Ground-state bootstrap of a loop of five Josephson junctions

Superconducting islands 1, 2, 3 and 4 and the ground, 0, are joined by the junctions 1–3 (area 0.5), 1–4 (area 0.5), 2–0 (area 2), 2–3 (area 0.75) and 4–0. A junction of the default area, 1, has capacitance C and Josephson energy 3, in units of e²/2C. H = 4nᵀc⁻¹n + V, where c is the capacitance matrix in units of C, nⱼ = −i ∂/∂φⱼ counts Cooper pairs, with no cut-off, and
  V = −6 cos φ₂ − 3 cos φ₄ − 1.5 cos(φ₁ − φ₄) − 1.5 cos(φ₁ − φ₃) − 2.25 cos(φ₂ − φ₃).
Bound the ground energy E₀ on both sides.

Bounds, including derived ones, are rounded outwards (lower ones down, upper ones up). Gaps and growth factors come from the printed numbers.

Here c = [1, 0, −0.5, −0.5; 0, 2.75, −0.75, 0; −0.5, −0.75, 1.25, 0; −0.5, 0, 0, 1.5], so the charging energy is (276n₁² + 72n₁n₂ + 264n₁n₃ + 184n₁n₄ + 76n₂² + 120n₂n₃ + 24n₂n₄ + 220n₃² + 88n₃n₄ + 140n₄²)/41. The ground state is invariant under (φ₁, φ₂, φ₃, φ₄) → (−φ₁, −φ₂, −φ₃, −φ₄). For an angle θ, write i[H, θ] = 2κm with [θ, m] = i, and V′ = i[m, V]. The stationarity of m sin tθ is the recursion 2κt⟨m cos tθ m⟩ = ⟨V′ sin tθ⟩ − ½κt³⟨cos tθ⟩. For instance, at t = 1:
  θ = φ₁ − φ₄: κ = 232/41, m = (23n₁ + 3n₂ + 11n₃ − 6n₄)/29, V′ = (36 sin φ₂ − 36 sin φ₄ + 87 sin(φ₁ − φ₄) + 36 sin(φ₁ − φ₃) − 36 sin(φ₂ − φ₃))/58
    ⟨m cos θ m⟩ = (3567 + 1476⟨cos φ₁⟩ − 13456⟨cos(φ₁ − φ₄)⟩ + 1476⟨cos(φ₃ − φ₄)⟩ − 1476⟨cos(φ₁ + φ₂ − φ₄)⟩ − 1476⟨cos(φ₁ − 2φ₄)⟩ + 1476⟨cos(φ₁ − φ₂ − φ₄)⟩ − 3567⟨cos(2φ₁ − 2φ₄)⟩ − 1476⟨cos(2φ₁ − φ₃ − φ₄)⟩ + 1476⟨cos(φ₁ + φ₂ − φ₃ − φ₄)⟩ − 1476⟨cos(φ₁ − φ₂ + φ₃ − φ₄)⟩)/53824
  θ = φ₁ − φ₃: κ = 232/41, m = (18n₁ − 3n₂ − 11n₃ + 6n₄)/29, V′ = (−36 sin φ₂ + 36 sin φ₄ + 36 sin(φ₁ − φ₄) + 87 sin(φ₁ − φ₃) + 36 sin(φ₂ − φ₃))/58
    ⟨m cos θ m⟩ = (3567 − 13456⟨cos(φ₁ − φ₃)⟩ + 1476⟨cos(φ₁ − φ₂)⟩ + 1476⟨cos(φ₃ − φ₄)⟩ + 1476⟨cos(φ₁ + φ₂ − φ₃)⟩ − 1476⟨cos(φ₁ − φ₃ + φ₄)⟩ + 1476⟨cos(φ₁ − φ₃ − φ₄)⟩ − 1476⟨cos(φ₁ − φ₂ − φ₃)⟩ − 1476⟨cos(2φ₁ − φ₃ − φ₄)⟩ − 3567⟨cos(2φ₁ − 2φ₃)⟩ − 1476⟨cos(φ₁ + φ₂ − 2φ₃)⟩)/53824

For a real periodic F, H is the local energy ε = (H exp F)/exp F plus a positive form in the operators ∂ⱼ − ∂ⱼF. Take
  F = 1.2 cos φ₂ + 0.5 cos φ₄ + 0.2 cos(φ₁ − φ₄) + 0.2 cos(φ₁ − φ₃) + 0.4 cos(φ₂ − φ₃)
  ∂₁F = −0.2 sin(φ₁ − φ₄) − 0.2 sin(φ₁ − φ₃)
  ∂₂F = −1.2 sin φ₂ − 0.4 sin(φ₂ − φ₃)
  ∂₃F = 0.2 sin(φ₁ − φ₃) + 0.4 sin(φ₂ − φ₃)
  ∂₄F = −0.5 sin φ₄ + 0.2 sin(φ₁ − φ₄)
  ε = (−9558 − 480 cos φ₁ − 15480 cos φ₂ − 768 cos φ₃ − 5300 cos φ₄ − 1510 cos(φ₁ − φ₄) − 1510 cos(φ₁ − φ₃) − 512 cos(φ₁ − φ₂) + 5472 cos 2φ₂ + 720 cos(φ₂ + φ₄) − 720 cos(φ₂ − φ₄) − 2185 cos(φ₂ − φ₃) − 384 cos(φ₃ − φ₄) + 1750 cos 2φ₄ + 576 cos(φ₁ + φ₂ − φ₄) − 576 cos(φ₁ + φ₂ − φ₃) + 480 cos(φ₁ − 2φ₄) + 480 cos(φ₁ − φ₃ + φ₄) − 480 cos(φ₁ − φ₃ − φ₄) − 576 cos(φ₁ − φ₂ − φ₄) + 576 cos(φ₁ − φ₂ − φ₃) + 768 cos(2φ₂ − φ₃) − 640 cos(φ₂ − φ₃ + φ₄) + 640 cos(φ₂ − φ₃ − φ₄) + 464 cos(2φ₁ − 2φ₄) + 384 cos(2φ₁ − φ₃ − φ₄) + 464 cos(2φ₁ − 2φ₃) − 512 cos(φ₁ + φ₂ − φ₃ − φ₄) + 512 cos(φ₁ + φ₂ − 2φ₃) + 512 cos(φ₁ − φ₂ + φ₃ − φ₄) + 1408 cos(2φ₂ − 2φ₃))/4100
A sum of squares proves ε ≥ −7.3, so E₀ ≥ −7.3.

At level L, an operator O combines products of up to L of V's exponentials, and of up to L − 1 with one nⱼ. Every state has ⟨O†O⟩ ≥ 0, and the ground state is stationary and has ⟨O†[H, O]⟩ ≥ 0 too. The least and greatest ⟨H⟩ that they allow bound E₀, by exactly checked semidefinite duals. The gap is from the lower bound to the best trial energy, relative to the energy gained from V, −E₀ ≈ 5.91.

L | operators | lower, from ⟨O†O⟩ alone | lower | upper | gap | seconds
1 | 15 | −7.14 | −6.62 | none | 0.12 | 0.2
2 | 105 | −6.03 | −5.937 | −2.19 | 0.0042 | 140

Trial states give E₀ ≤ −5.24 (a product state) and E₀ ≤ −5.912 (all |nⱼ| ≤ 6). With constraints left out at level 2:

restriction | lower | distance from the best trial energy grows by
no new operator uses φ₁ − φ₃ | −6.004 | ×3.7
no new operator uses φ₂ | −6.11 | ×7.9
no new operator uses φ₄ | −6.10 | ×7.5

The constraints bound other means too. The last two columns are uncertified.

mean of | certified at level 2, with ⟨H⟩ ≤ the trial energy | an optimum of ⟨O†O⟩ ≥ 0 at level 1 | product state
cos(φ₁ − φ₃) | [0.30, 0.41] | 0.49 | 0.073
cos(φ₁ − φ₄) | [0.30, 0.41] | 0.49 | 0.12

With a flux phase of π on junction 2–3 instead, level 2 and a trial state put E₀ in [−5.632, −5.617], higher by at least 0.28. The harmonic approximation min V + ½Σω, with min V ≈ −14.25 and ω ≈ 4.90, 4.90, 4.90, 4.90, gives −4.45, which is provably too high.